Four protons and four neutrons in the 0f7/2 shell with J = 0 and J = 2 pairing: bounds on the lowest T = 0 level

Four protons and four neutrons occupy one j = 7/2 orbit, a finite basis of 16 states, as in the simplest model of ⁴⁸Cr on a ⁴⁰Ca core. In MeV,
H = −n₀ − n₂,
where n_J counts the pairs of angular momentum J = 0, …, 7 (isospin 1 for even J, 0 for odd). Bound E, the lowest of the 134 levels with isospin T = 0 and any total spin I.

Bounds are rounded outwards (lower ones down, upper ones up). Gaps and percentages come from the printed numbers.

⟨H⟩ depends only on the mean n_J ≥ 0, so minimizing it under any conditions that every state obeys bounds E from below. There are 8·7/2 = 28 pairs, so E ≥ 28·(−1) = −28. Written as a sum over pairs, T² fixes Y = n₀ + n₂ + n₄ + n₆ at T(T + 1)/2 + 3·8·6/8 = 18. These sum rules give −18.00, at n₀ = 18 and n₁ = 10.

The square of the rank-k multipole operator (k = 1, …, 7) can't be negative. Recoupled into pairs, it is G_k = 8 + 2 Σ R_k(J) n_J ≥ 0, with R_k(J) = −8(−1)^J{7/2 7/2 J; 7/2 7/2 k} (a 6j symbol). The isovector one (k ≥ 1) is G′_k = 24 + 2 (Σ_(J even) − 3 Σ_(J odd)) R_k(J) n_J ≥ 0. The SO(5) quasi-spin Casimir gives n₀ = [(8 − v)(14 − v)/4 + t(t + 1)]/8 at seniority v and reduced isospin t. State counting allows (v, t) = (0, 0), (2, 1), (4, 2), (4, 0), (6, 1) and (8, 0), with n₀ = 7/2, 5/2, 2, 5/4, 3/4 and 0, so n₀ ≤ 7/2.

Of these 15 inequalities the minimum violates seven. Each step imposes the violated one that raises the bound most. Only the closest runners-up are named, and bounds come from the unrounded minima.
1. G₁ = 8 − (126 n₀ + 118 n₁ + 102 n₂ + 78 n₃ + 46 n₄ + 6 n₅ − 42 n₆ − 98 n₇)/63 is −46.7 there. Imposing G₁ ≥ 0 gives E ≥ −15.56, at n₂ = 140/9, n₆ = 22/9 and n₇ = 10. In its place, G₃ (which was −40) would give no gain, G₅ (which was −29) would give no gain and G₇ (which was −12) would give no gain.
2. G′₁ = 24 − (126 n₀ − 354 n₁ + 102 n₂ − 234 n₃ + 46 n₄ − 18 n₅ − 42 n₆ + 294 n₇)/63 is −416/9 there. Imposing G′₁ ≥ 0 gives E ≥ −10.50, at n₁ = 91/27, n₂ = 21/2, n₆ = 15/2 and n₇ = 179/27. In its place, G₇ (which was −6.5) would give −12.24, G₄ (which was −2.6) would give −15.40 and G₆ (which was −2.4) would give −15.41.
3. G₃ = 8 − (462 n₀ + 286 n₁ + 22 n₂ − 186 n₃ − 202 n₄ + 6 n₅ + 238 n₆ − 98 n₇)/231 is −2.09 there. Imposing G₃ ≥ 0 gains nothing, but moves the minimum to n₁ = 98/41, n₂ = 21/2, n₃ ≈ 1.20, n₆ = 15/2 and n₇ ≈ 6.41.
4. G₄ = 8 + (1386 n₀ + 506 n₁ − 462 n₂ − 606 n₃ + 154 n₄ + 618 n₅ − 462 n₆ + 98 n₇)/693 is −2.40 there. Imposing G₄ ≥ 0 gains nothing, but moves the minimum to n₁ = 7/5, n₂ = 21/2, n₃ ≈ 0.573, n₅ = 203/65, n₆ = 15/2 and n₇ ≈ 4.90.
Now all 15 hold. The linear program's multipliers give a certificate, in which no term after the first is negative in this sector. Using Σ n_J = 28,
H = −21/2 + (1/6) n₀ + (11/18) n₄ + (21/64) G₁ + (7/64) G′₁ − (7/24) (Y − 18) ≥ −21/2.
Leaving out one group at a time, the linear program falls to −18.00 without the odd-rank G_k and to −11.81 without the G′_k, and can spare seniority or the even-rank G_k.

Trial states in this sector bound E from above. The one of seniority 0, with n_J ≈ 3.50, 0.83, 2.69, 1.94, 4.83, 3.06, 6.98, 4.17, gives E ≤ −6.18. The best T = 0 vector in 390 determinants (0.1 s), with n_J ≈ 2.29, 1.34, 4.67, 1.90, 4.36, 1.68, 6.68, 5.08, gives E ≤ −6.96. The best vector's excess of 3.54 MeV over −10.50 comes from the certificate's terms (multiplier times value in the unrounded state), led by (11/18)·4.36 for n₄ (75%), (7/64)·4.47 for G′₁ (14%) and (1/6)·2.29 for n₀ (11%).

For O of the form a†a†a† (T1) or a†a†a (T2), the three-body terms of O†O + OO† ≥ 0 cancel, which leaves 37 matrix conditions on the n_J, of size ≤ 8. Step 4 violates 25, above all T2 at rank 1/2 and isospin 1/2. That one implies −91 n₀ − 104 n₁ − n₂ + 162 n₃ + 112 n₄ − 26 n₅ − 69 n₆ + 42 n₇ ≥ 0, where step 4 has −456, and this cut alone gives −9.82. With all 37, a minimum (uncertified) has n_J ≈ 0.17, 1.07, 7.73, 1.60, 2.94, 3.14, 7.16, 4.18.
conditions | E ≥ | gap | time
sum rules | −18.00 | 356% | <1 ms
linear program | −10.50 | 114% | 2 ms
+ T1 | −8.03 | 35% | 30 ms
+ T2 | −7.90 | 30% | 70 ms
Gaps to the upper bound are shares of the 3.10 MeV of binding below −3.86, the mean energy of all T = 0 states. So −7.90 ≤ E ≤ −6.96 MeV, with the lower bound from the T2 row, whose own certificate isn't printed.

With four protons, other numbers of neutrons and the least isospin that each allows, the two lower bounds and the upper one are:
neutrons | levels | linear program | + T1, T2 | E ≤
2 | 124 | −6.86 | −5.60 | −4.83
3 | 180 | −8.54 | −6.81 | −6.00
4 | 134 | −10.50 | −7.90 | −6.96
5 | 180 | −10.79 | −9.06 | −8.25
6 | 124 | −11.36 | −10.10 | −9.33
The second difference E(3) + E(5) − 2E(4) is therefore between −1.95 and 1.55 MeV. Its sign is left open.